H₄³⁺ as a flat trigonal pyramid: a lower bound from the local energy, built term by term

An electron moves around these fixed nuclei, with positions (x, y, z) in bohr:
  1: charge 1 at (0, 0, 0.3)
  2: charge 1 at (0.92, 0, −0.1)
  3: charge 1 at (−0.46, 0.8, −0.1)
  4: charge 1 at (−0.46, −0.8, −0.1)
E is the ground-state energy. In atomic units, without the constant repulsion between the nuclei, H = −∇²/2 + V, where V is the sum over the nuclei of −(charge)/(distance from the nucleus). Write Δ for ∇².
A variational calculation with many Gaussians gives E ≈ −3.1990 (computed). The task is to prove a lower bound without a basis set.

Terms that are alike share a coefficient, and are written as sums:
  Σ is over all the nuclei
  Σ_A is over nucleus 1
  Σ_B is over nuclei 2, 3 and 4
  Σ_K is over the pairs (1, 2), (1, 3) and (1, 4), 1.0 apart
Inside a sum, a is the electron's distance from the first nucleus and b from the second. So |∇a| = 1 and Δa = 2/a, and c = ∇a·∇b is the cosine of the angle between the directions to the two nuclei. Also r² = x² + y² + z².

The local energy of φ = exp(−S) is
  W = Hφ/φ = V + ΔS/2 − |∇S|²/2.
For any state ψ, integration by parts gives ⟨ψ|H − W|ψ⟩ = ∫|∇ψ − ψ∇φ/φ|²/2 ≥ 0, so E ≥ inf W (Barta's inequality). Here S must be finite inside the region. It may have cusps, but no kink across a surface, which would add a delta function to W. W is concave in the coefficients of S, so optimizing them is a convex problem with one constraint for each configuration, and only a few constraints are active. Adding a multiple of f to S changes W at the rate Δf/2 − ∇S·∇f. It can raise the best bound by at most its coefficient times the sum of these rates, weighted by the active constraints' Lagrange multipliers. Limits are for ε → 0⁺. Where W diverges, the constraint is that its leading coefficient is not negative, and the rates are those of that coefficient. The rates use the printed coefficients. Multipliers and optimized values are only computed. The multipliers add up to 1, apart from those where W diverges, and negligible ones are left out. “Proved” means that W ≥ the bound was verified for all configurations by interval arithmetic on boxes, with 1/r as a coordinate far away, and with each pole bounded through its coefficient. Proved bounds are rounded down, and the gaps and their percentages come from the bounds and E as printed.

Start with S = α Σ_A(a) + β Σ_B(a), a product of orbitals on all the nuclei. W's poles at the nuclei must not be negative, so α ≥ 1 and β ≥ 1. But far away all the ∇a are parallel, so |∇S|² tends to at least 16, and the best bound is only −8. S needs each cusp only near its own nucleus.

Each new term comes from a scan of simple ones, with additive constants sized from the variational calculation. Every candidate in turn is added, with all the coefficients roughly optimized, and one is picked by how close its bound comes to the computed E, with a penalty for a long formula. The other candidates shown are sampled afterwards, favouring those that gain, but leaving out any that beat it or nearly tie. Pairs of the candidates shown are tried too, though some may be skipped. A pair is kept only if it looks clearly better than those tried that include the term picked and have no tiny coefficient. The search also tries dropping a term that it added earlier. These tries are reported only when they are adopted.

Round 1. About 120 candidates are tried for a term γf, including these:
  f = Σ_K(a/(a + b)), Δf = Σ_K(2/(a(a + b)) − 2(2 + c)/(a + b)² − 2a/(b(a + b)²) + 4a(1 + c)/(a + b)³).
  f = ln(1.5 Σ_A(exp(−1.2a)) + Σ_B(exp(−1.2a))).
  f = (x³ − 3xy²)/(2 + r²)³, Δf = −54x³/(2 + r²)⁴ + 162xy²/(2 + r²)⁴ + 48r²x³/(2 + r²)⁵ − 144r²xy²/(2 + r²)⁵.
  f = Σ_K(1/(2 + ab)), Δf = Σ_K(−2a/(b(2 + ab)²) − 2b/(a(2 + ab)²) − 2c/(2 + ab)² + 2a²/(2 + ab)³ + 2b²/(2 + ab)³ + 4abc/(2 + ab)³).
With all the coefficients optimized again:
  f | best γ | bound
  Σ_K(a/(a + b)) | no gain (meaning under about 1% of what is left to gain)
  ln(1.5 Σ_A(exp(−1.2a)) + Σ_B(exp(−1.2a))) | −1.2 | −3.29
  (x³ − 3xy²)/(2 + r²)³ | no gain
  Σ_K(1/(2 + ab)) | −2.5 | −3.83
Keep ln(1.5 Σ_A(exp(−1.2a)) + Σ_B(exp(−1.2a))), so that S = α Σ_A(a) + β Σ_B(a) + γ ln(1.5 Σ_A(exp(−1.2a)) + Σ_B(exp(−1.2a))).
With γ = −1.25, β = 0.17 and α = 0.17, E ≥ −3.296 is proved, which leaves a gap of 0.097 to the computed E.
At the optimum, the active constraints are:
  (1) (0.29, 0.46, 0.53), 0.59 from nucleus 1: multiplier 0.7
  (2) (0, 0, −0.42), 0.72 from nucleus 1: multiplier 0.17
  (3) (1.14, 0, −0.07), 0.22 from nucleus 2: multiplier 0.13

Round 2. About 100 candidates are tried for a term δf, including these:
  f = ln(Σ(1/(2 + a)²)), for which, with m for the sum, ∇m = Σ((−2/(2 + a)³)∇a), Δm = Σ(6/(2 + a)⁴ − 4/(a(2 + a)³)) and Δf = Δm/m − |∇m|²/m².
  f = Σ_K(ln(a + b)), Δf = Σ_K(2/(a(a + b)) + 2/(b(a + b)) − 2(1 + c)/(a + b)²).
  f = z/(0.2 + r²)², Δf = 24r²z/(0.2 + r²)⁴ − 20z/(0.2 + r²)³.
  f = ln(Σ(1/(2 + a))), for which, with m for the sum, ∇m = Σ((−1/(2 + a)²)∇a), Δm = Σ(2/(2 + a)³ − 2/(a(2 + a)²)) and Δf = Δm/m − |∇m|²/m².
With all the coefficients optimized again:
  f | rates at (1), (2), (3) | weighted sum | best δ | bound
  ln(Σ(1/(2 + a)²)) | 0.21, −0.039, −0.47 | 0.079 | 0.54 | −3.267
  Σ_K(ln(a + b)) | −1.3, −0.021, −2.1 | −1.2 | −0.049 | −3.244
  z/(0.2 + r²)² | 2.6, 27, −0.19 | 6.4 | 0.0038 | −3.285
  ln(Σ(1/(2 + a))) | 0.084, −0.065, −0.086 | 0.037 | 1.1 | −3.261
Keep Σ_K(ln(a + b)), so that S = α Σ_A(a) + β Σ_B(a) + γ ln(1.5 Σ_A(exp(−1.2a)) + Σ_B(exp(−1.2a))) + δ Σ_K(ln(a + b)).
With δ = −0.05, γ = −1.3, β = 0.19 and α = 0.218, E ≥ −3.245 is proved, which leaves a gap of 0.046.
At the optimum, the active constraints are:
  (1) (1.37, 0, −0.02), 0.46 from nucleus 2: multiplier 0.37
  (2) (0, 0, −0.2), 0.50 from nucleus 1: multiplier 0.22
  (3) (0.4, 0.6, 0.5), 0.75 from nucleus 1: multiplier 0.21
  (4) (0.4, 0, 0.1), 0.45 from nucleus 1: multiplier 0.2

Round 3. About 90 candidates are tried for a term ηf, including these:
  f = Σ_B(1/(2 + a²)), Δf = Σ_B(8a²/(2 + a²)³ − 6/(2 + a²)²).
  f = Σ_K(ab/(a + b)), Δf = Σ_K(2a/(b(a + b)) + 2b/(a(a + b)) + 2c/(a + b) − 2a(2 + c)/(a + b)² − 2b(2 + c)/(a + b)² + 4ab(1 + c)/(a + b)³).
  f = Σ_B(1/(0.2 + a²)), Δf = Σ_B(8a²/(0.2 + a²)³ − 6/(0.2 + a²)²).
  f = Σ_K(ln(2 + (a − b)²)), Δf = Σ_K(4(a − b)/(a(2 + (a − b)²)) − 4(a − b)/(b(2 + (a − b)²)) + 4(1 − c)/(2 + (a − b)²) + 8(a − b)²(c − 1)/(2 + (a − b)²)²).
With all the coefficients optimized again:
  f | rates at (1), (2), (3), (4) | weighted sum | best η | bound
  Σ_B(1/(2 + a²)) | 0.28, −0.59, 0.25, −0.62 | −0.098 | −0.089 | −3.240
  Σ_K(ab/(a + b)) | −1.7, 0.63, −0.78, 1.2 | −0.41 | −0.025 | −3.235
  Σ_B(1/(0.2 + a²)) | 6.9, 1.2, 3.4, −3.9 | 2.8 | 0.0018 | −3.241
  Σ_K(ln(2 + (a − b)²)) | −0.88, 2.0, 0.71, 1.0 | 0.46 | 0.060 | −3.227
Keep Σ_K(ln(2 + (a − b)²)), so that S = α Σ_A(a) + β Σ_B(a) + γ ln(1.5 Σ_A(exp(−1.2a)) + Σ_B(exp(−1.2a))) + δ Σ_K(ln(a + b)) + η Σ_K(ln(2 + (a − b)²)).
With η = 0.06, δ = −0.05, γ = −1.43, β = 0.13 and α = 0.217, E ≥ −3.228 is proved, which leaves a gap of 0.029.
At the optimum, the active constraints are:
  (1) (1.17, 0, 0.24), 0.42 from nucleus 2: multiplier 0.39
  (2) (0.04, 0, −0.82), 1.1 from nuclei 1 and 2: multiplier 0.38
  (3) (0.05, 0, 0.01), 0.29 from nucleus 1: multiplier 0.23

Round 4. About 80 candidates are tried for a term ζf, including these:
  f = ln(Σ(1/(2 + a)²)).
  f = Σ_A(1/(2 + a²)), Δf = Σ_A(8a²/(2 + a²)³ − 6/(2 + a²)²).
  f = z/(2 + r²), Δf = 8r²z/(2 + r²)³ − 10z/(2 + r²)².
  f = Σ_K((a − b)²/(a + b)²), Δf = Σ_K(4(a − b)/(a(a + b)²) − 4(a − b)/(b(a + b)²) + 4(1 − c)/(a + b)² − 4(a − b)²/(a(a + b)³) − 4(a − b)²/(b(a + b)³) + 12(1 + c)(a − b)²/(a + b)⁴).
  f = Σ_K(ab/(0.3 + a + b)), Δf = Σ_K(2a/(b(0.3 + a + b)) + 2b/(a(0.3 + a + b)) + 2c/(0.3 + a + b) − 2a(2 + c)/(0.3 + a + b)² − 2b(2 + c)/(0.3 + a + b)² + 4ab(1 + c)/(0.3 + a + b)³).
  f = Σ_K(ln(a² + b²)), Δf = Σ_K(12/(a² + b²) − 4a²/(a² + b²)² − 4b²/(a² + b²)² − 8abc/(a² + b²)²).
With all the coefficients optimized again:
  f | rates at (1), (2), (3) | weighted sum | best ζ | bound
  ln(Σ(1/(2 + a)²)) | 0.28, 0.39, −0.93 | 0.044 | 0.27 | −3.2197
  Σ_A(1/(2 + a²)) | 0.23, 0.21, −0.55 | 0.043 | 0.11 | −3.2243
  z/(2 + r²) | −0.22, 0.76, 0.35 | 0.28 | 0.011 | −3.2251
  Σ_K((a − b)²/(a + b)²) | 0.542, 0.476, −1.43 | 0.063 | no gain
  Σ_K(ab/(0.3 + a + b)) | −0.946, −0.887, 2.96 | −0.025 | no gain
  Σ_K(ln(a² + b²)) | −4.62, −3.71, 12.3 | −0.38 | −0.0013 | −3.2263
Keep ln(Σ(1/(2 + a)²)), so that S = α Σ_A(a) + β Σ_B(a) + γ ln(1.5 Σ_A(exp(−1.2a)) + Σ_B(exp(−1.2a))) + δ Σ_K(ln(a + b)) + η Σ_K(ln(2 + (a − b)²)) + ζ ln(Σ(1/(2 + a)²)).
With ζ = 0.27, η = 0.05, δ = −0.04, γ = −1.53, β = 0.153 and α = 0.19, E ≥ −3.221 is proved, which leaves a gap of 0.022.

So far, S = 0.19 Σ_A(a) + 0.153 Σ_B(a) − 1.53 ln(1.5 Σ_A(exp(−1.2a)) + Σ_B(exp(−1.2a))) − 0.04 Σ_K(ln(a + b)) + 0.05 Σ_K(ln(2 + (a − b)²)) + 0.27 ln(Σ(1/(2 + a)²))
gives E ≥ −3.221. The gap is 0.69% of the binding energy, −E.

The search went further. Those steps are left out, as each gained little or was not proved, but they did lead to a better bound. The best one proved is E ≥ −3.2181, which leaves a gap of 0.019, and comes from
  S = 0.203 Σ_A(a) + 0.161 Σ_B(a) − 1.498 ln(1.5 Σ_A(exp(−1.2a)) + Σ_B(exp(−1.2a))) − 0.038 Σ_K(ln(a + b)) + 0.04 Σ_K(ln(2 + (a − b)²)) + 0.24 ln(Σ(1/(2 + a)²)) + 0.04 Σ_K(1/(2 + ab)).